An atom without the Pauli principle: 3 bosons around a charge 4

In atomic units and in the continuum, three bosons of unit mass around a fixed charge 4 have H = Σ (pᵢ²/2 − 4/rᵢ) + Σ 1/rᵢⱼ, with three pairs. Bound the lowest energy E.

Final and intermediate bounds are rounded outwards (lower ones down, upper ones up). Gaps and percentages come from the printed numbers.

1. No repulsion. All 3 can be in 1s, so E ≥ −3·4²/2 = −24.

2. Pair projections. Let Pᵢ project particle i on e^(−4r), outside which its energy is at least −2. Two particles in e^(−4r) have ⟨r₁₂⟩ = 35/64, so by Cauchy–Schwarz 1/rᵢⱼ ≥ (64/35)PᵢPⱼ. With n = Σ Pᵢ,
H ≥ −6 − 6n + (32/35)n(n − 1).
Raising n lowers this while n < 105/32, so the worst n is 3: E ≥ −6 − 18 + 192/35 = −648/35 ≥ −18.52.

3. Onsager's inequality with a fitted potential. The kernel (1 − e^(−μr))/r < 1/r is positive definite, and completing its square about a potential u(r)/r with u(0) = 0 gives Σ 1/rᵢⱼ ≥ Σ u(rᵢ)/rᵢ − ½∫(u′² + u″²/μ²)dr − 3μ/2. Choose a positive orbital φ with the cusp 4, and read off the Φ = u/r that makes it the ground state of p²/2 − 4/r + Φ. The rows are at and near φ's optimized power.
For φ = y^0.7·e^(−3.44r) with y = 1/(1 + 0.8r), the level is −5.9168 and Φ = 2.3744y + 0.3808y². Then u′ = 1.9936y² + 0.7616y³, u″ = −0.8(3.9872y³ + 2.2848y⁴) and dr = −dy/(0.8y²), so
∫u′² = (1.9936²/3 + 1.9936·0.3808 + 0.8·0.3808²)/0.8 ≤ 2.750, ∫u″² = 0.8·(0.8·1.9936² + 4·1.9936·0.3808 + 36·0.3808²/7) ≤ 5.570,
and μ = 1.5 gives E ≥ −3·5.9168 − 2.750/2 − 5.570/(2·1.5²) − 2.25 ≥ −22.62.
For φ = y^1.3·e^(−3.22r) with y = 1/(1 + 0.6r), the level is −5.1842 and Φ = 2.9796y + 0.5382y². Then u′ = 2.4414y² + 1.0764y³, u″ = −0.6(4.8828y³ + 3.2292y⁴) and dr = −dy/(0.6y²), so
∫u′² = (2.4414²/3 + 2.4414·0.5382 + 0.8·0.5382²)/0.6 ≤ 5.888, ∫u″² = 0.6·(0.8·2.4414² + 4·2.4414·0.5382 + 36·0.5382²/7) ≤ 6.909,
and μ = 1.7 gives E ≥ −3·5.1842 − 5.888/2 − 6.909/(2·1.7²) − 2.55 ≥ −22.25.
For φ = y³·e^(−3.1r) with y = 1/(1 + 0.3r), the level is −4.805 and Φ = 3.06y + 0.54y². Then u′ = 2.52y² + 1.08y³, u″ = −0.3(5.04y³ + 3.24y⁴) and dr = −dy/(0.3y²), so
∫u′² = (2.52²/3 + 2.52·0.54 + 0.8·0.54²)/0.3 ≤ 12.37, ∫u″² = 0.3·(0.8·2.52² + 4·2.52·0.54 + 36·0.54²/7) ≤ 3.607,
and μ = 1.3 gives E ≥ −3·4.805 − 12.37/2 − 3.607/(2·1.3²) − 1.95 ≥ −23.62.

4. A trial state. All 3 in e^(−ζr), where ⟨1/r₁₂⟩ = 5ζ/8, have ⟨H⟩ = 3ζ²/2 − 12ζ + 15ζ/8. At ζ = 27/8, E ≤ −3·(27/8)²/2 = −2187/128 ≤ −17.08.

Result: −18.52 ≤ E ≤ −17.08. Relative to the trial energy's rise above step 1, 6.92, the gaps are 20.8% (pair projections) and 74.7% (Onsager, fitted orbital). The best product state has −17.17 (uncertified), 1.35 above the lower bound and 0.09 below the upper. For the power 1.3, the terms in μ come to about 3.75, or 72.5% of that bound's gap of 5.17.

Second case. Three bosons of unit mass around a fixed charge 6 have H = Σ (pᵢ²/2 − 6/rᵢ) + Σ 1/rᵢⱼ, with three pairs.

1. No repulsion. All 3 can be in 1s, so E ≥ −3·6²/2 = −54.

2. Pair projections. Let Pᵢ project particle i on e^(−6r), outside which its energy is at least −9/2. Two particles in e^(−6r) have ⟨r₁₂⟩ = 35/96, so by Cauchy–Schwarz 1/rᵢⱼ ≥ (96/35)PᵢPⱼ. With n = Σ Pᵢ,
H ≥ −27/2 − 27n/2 + (48/35)n(n − 1).
Raising n lowers this while n < 315/64, so the worst n is 3: E ≥ −27/2 − 81/2 + 288/35 = −1602/35 ≥ −45.78.

3. Hulthén screening. With v = δ/(e^(δr) − 1), 3 bosons in the potential −6v have at least S = −(3/2)(6 − δ/2)² = −54 + 9δ − 3δ²/8. A cloud with potential Q(1/r − v) turns p²/2 − 6/r into Q/6 of the screened operator plus 1 − Q/6 of the bare one, and each is filled separately. The kernel w = 1/r − v has a positive Fourier transform (Mathieu's inequality), and w(0) = δ/2. So the w-energy of 3 unit charges and a central −Q, self-energies included, isn't negative: Σ 1/rᵢⱼ ≥ QΣ w(rᵢ) − (3 + Q²)δ/4. The rows show the best Q from a scan of integers, and a few others.
Q = 1: E ≥ (1/6)S − (5/6)·54 − (3/4 + 1/4)δ ≥ −54 + 0.5δ − 0.0625δ², at least −53 for δ = 4.
Q = 2: E ≥ (1/3)S − (2/3)·54 − (3/4 + 4/4)δ ≥ −54 + 1.25δ − 0.125δ², at least −50.88 for δ = 5.
Q = 3: E ≥ (1/2)S − (1/2)·54 − (3/4 + 9/4)δ ≥ −54 + 1.5δ − 0.1875δ², at least −51 for δ = 4.

4. Onsager's inequality with a fitted potential. The kernel (1 − e^(−μr))/r < 1/r is positive definite, and completing its square about a potential u(r)/r with u(0) = 0 gives Σ 1/rᵢⱼ ≥ Σ u(rᵢ)/rᵢ − ½∫(u′² + u″²/μ²)dr − 3μ/2.
For φ = y^0.4·e^(−5.48r) with y = 1/(1 + 1.3r), the level is −15.0152 and Φ = 3.5256y + 0.4732y². Then u′ = 3.0524y² + 0.9464y³, u″ = −1.3(6.1048y³ + 2.8392y⁴) and dr = −dy/(1.3y²), so
∫u′² = (3.0524²/3 + 3.0524·0.4732 + 0.8·0.4732²)/1.3 ≤ 3.638, ∫u″² = 1.3·(0.8·3.0524² + 4·3.0524·0.4732 + 36·0.4732²/7) ≤ 18.70,
and μ = 2.3 gives E ≥ −3·15.0152 − 3.638/2 − 18.70/(2·2.3²) − 3.45 ≥ −52.09.
For φ = y^0.8·e^(−5.2r) with y = 1/(1 + r), the level is −13.52 and Φ = 4.96y + 0.72y². Then u′ = 4.24y² + 1.44y³, u″ = −(8.48y³ + 4.32y⁴) and dr = −dy/(y²), so
∫u′² = (4.24²/3 + 4.24·0.72 + 0.8·0.72²) ≤ 9.461, ∫u″² = (0.8·4.24² + 4·4.24·0.72 + 36·0.72²/7) ≤ 29.26,
and μ = 2.7 gives E ≥ −3·13.52 − 9.461/2 − 29.26/(2·2.7²) − 4.05 ≥ −51.35.
For φ = y²·e^(−5.6r) with y = 1/(1 + 0.2r), the level is −15.68 and Φ = 2.32y + 0.12y². Then u′ = 2.2y² + 0.24y³, u″ = −0.2(4.4y³ + 0.72y⁴) and dr = −dy/(0.2y²), so
∫u′² = (2.2²/3 + 2.2·0.12 + 0.8·0.12²)/0.2 ≤ 9.445, ∫u″² = 0.2·(0.8·2.2² + 4·2.2·0.12 + 36·0.12²/7) ≤ 1.001,
and μ = 0.9 gives E ≥ −3·15.68 − 9.445/2 − 1.001/(2·0.9²) − 1.35 ≥ −53.74.

5. A trial state. All 3 in e^(−ζr), where ⟨1/r₁₂⟩ = 5ζ/8, have ⟨H⟩ = 3ζ²/2 − 18ζ + 15ζ/8. At ζ = 43/8, E ≤ −3·(43/8)²/2 = −5547/128 ≤ −43.33.

Result: −45.78 ≤ E ≤ −43.33. Relative to the trial energy's rise above step 1, 10.67, the gaps are 23.0% (pair projections), 70.8% (Onsager, Hulthén cloud) and 75.2% (Onsager, fitted orbital). The best product state has −43.42 (uncertified). For the power 0.8, the terms in μ come to about 6.06, or 75.6% of that bound's gap of 8.02.